Ground state of 30 particles with the Yukawa repulsion exp(−r)/r in a 2D Mexican-hat trap

30 identical classical particles move in 2 dimensions, each with the energy U = ρ⁴/4 − ρ²/2 at distance ρ from the centre. Each of the 435 pairs adds v = exp(−r)/r, with r the straight-line distance. Enclose the lowest energy E₀ over all configurations.

Bounds are rounded outwards (lower ones down, upper ones up). Gaps come from the printed bounds.

The tangent in r² at r = 2.12 gives v ≥ 0.14494 − 0.019653r² (rounded outwards). As Σ_pairs r² ≤ 30 Σρ², each particle is left with U − 0.58959ρ² ≥ −1.1873, and E₀ ≥ 27.4. A regular 30-gon at ρ = 1.73 has the distances 0.362, 0.719, 1.069, 1.407, 1.73, 2.034, 2.315, 2.571, 2.799, 2.996, 3.161, 3.291, 3.384, 3.441, 3.46. Unrounded, they give v = 1.926, 0.6771, 0.3211, 0.1739, 0.1025, 0.06434, 0.04265, 0.02973, 0.02174, 0.01667, 0.01341, 0.01131, 0.01002, 0.009309, 0.009084, with U = 0.74291, so E₀ ≤ 125.1.

The best of 600 numerical descents (one mirror line), with its particles grouped by ρ, and with distances and energies from the unrounded positions:
particles | ρ | azimuths φ (°) | nearest r | ΣU | Σv within
3 | 0.48 to 0.49 | 49 170 290 | 0.76 to 0.77 | −0.309 | 1.553
10 | 1.11 to 1.24 | 25 62 98 133 170 206 241 277 314 350 | 0.66 to 0.72 | −2.053 | 9.722
17 | 1.83 to 1.9 | 0 21 42 64 85 106 127 148 170 191 212 233 254 275 297 318 339 | 0.66 to 0.7 | 21.222 | 18.393
Pairs between rows add 8.911 (1 with 2), 4.772 (1 with 3), 26.975 (2 with 3). The total, verified and rounded up, gives E₀ ≤ 89.186.

Let K(x, x′) = Σ_m K_m(ρ, ρ′) cos m(φ − φ′). If each K_m is a positive semidefinite form in a few functions of ρ, then Σ_ij K, with i = j included, is a sum of squares. Subtracting it and sharing the one-body terms among the pairs gives E₀ ≥ 435 min [v − 2K(x, x′) + W(x) + W(x′)] with W = [U − K(x, x)]/29. With functions adapted to the trial configuration above, a semidefinite program picks K at sampled positions, and the minimum is then bounded rigorously on small cells, and far out by the growth of U. Its dual, the relaxed optimum, is a pair distribution that no configuration need have. The table gives its (uncertified) particle count and mean ρ in zones cut midway between the rows above. Gaps are relative to 30a|v′(a)| = 37.9, with a = 0.675 the median nearest distance.
functions for m = 0, 1, … | relaxed optimum | lower bound | gap | seconds
4 2 2 1 1 1 | 3.12 at 0.57, 10.21 at 1.43, 16.67 at 1.72 | 70.5 | 49% | 6.2
5 3 3 2 2 1 1 1 1 | 3.26 at 0.56, 4.94 at 1.15, 21.8 at 1.72 | 80.49 | 23% | 6.4
7 5 4 4 3 3 3 2 2 1 1 1 1 | 2.27 at 0.48, 8.92 at 1.09, 18.81 at 1.82 | 87.57 | 4.3% | 9.3
9 7 7 6 6 5 5 4 4 3 3 3 2 2 2 1 1 1 | 3.28 at 0.52, 10.15 at 1.21, 16.57 at 1.86 | 89.001 | 0.49% | 25
11 9 9 8 8 8 7 7 6 6 5 5 5 4 4 3 3 3 2 2 2 1 1 1 1 | 3.25 at 0.51, 10.09 at 1.21, 16.66 at 1.86 | 89.056 | 0.34% | 68

A harmonic costs nothing on a thin ring where its own sum vanishes. On the trial's largest row, the unrounded angles give Σ_ij cos m(φ − φ′) = 9×10⁻⁵, 9×10⁻⁷, 0.03, 0.001, 2×10⁻⁶, 5×10⁻⁵, 0.01, 3×10⁻⁶, 9×10⁻⁶, 0.03, 1×10⁻⁵, 3×10⁻⁶, 0.01, 0.6 for m = 1 to 14. Most of the best kernel's gap of 0.130 is lost in passing from sampled positions to whole cells.

The number n of particles with ρ < 1.5625 is 13 in the trial and 13.34 in the best kernel's relaxed optimum. Once n is fixed, pairs with two, one or no particles there can have separate minima. For n = 13 a new kernel gives 78 × 0.202701 + 221 × 0.204765 + 136 × 0.206021 ≥ 89.082. One more kernel is made for n = 0 to 12 together and one for n = 14 to 30 together (234 s in all), and each n takes the best bound from any kernel, the earlier ones included:
n | E, at least
0 to 10 | 89.482
11 | 89.337
12 | 89.187
13 | 89.082
14 | 89.102
15 | 89.154
16 to 30 | 89.206
Bounds above 89.186 rule out all but n = 13 to 15 for a ground state. In all, 89.082 ≤ E₀ ≤ 89.186, a gap of 0.27% against the tangent's 163%.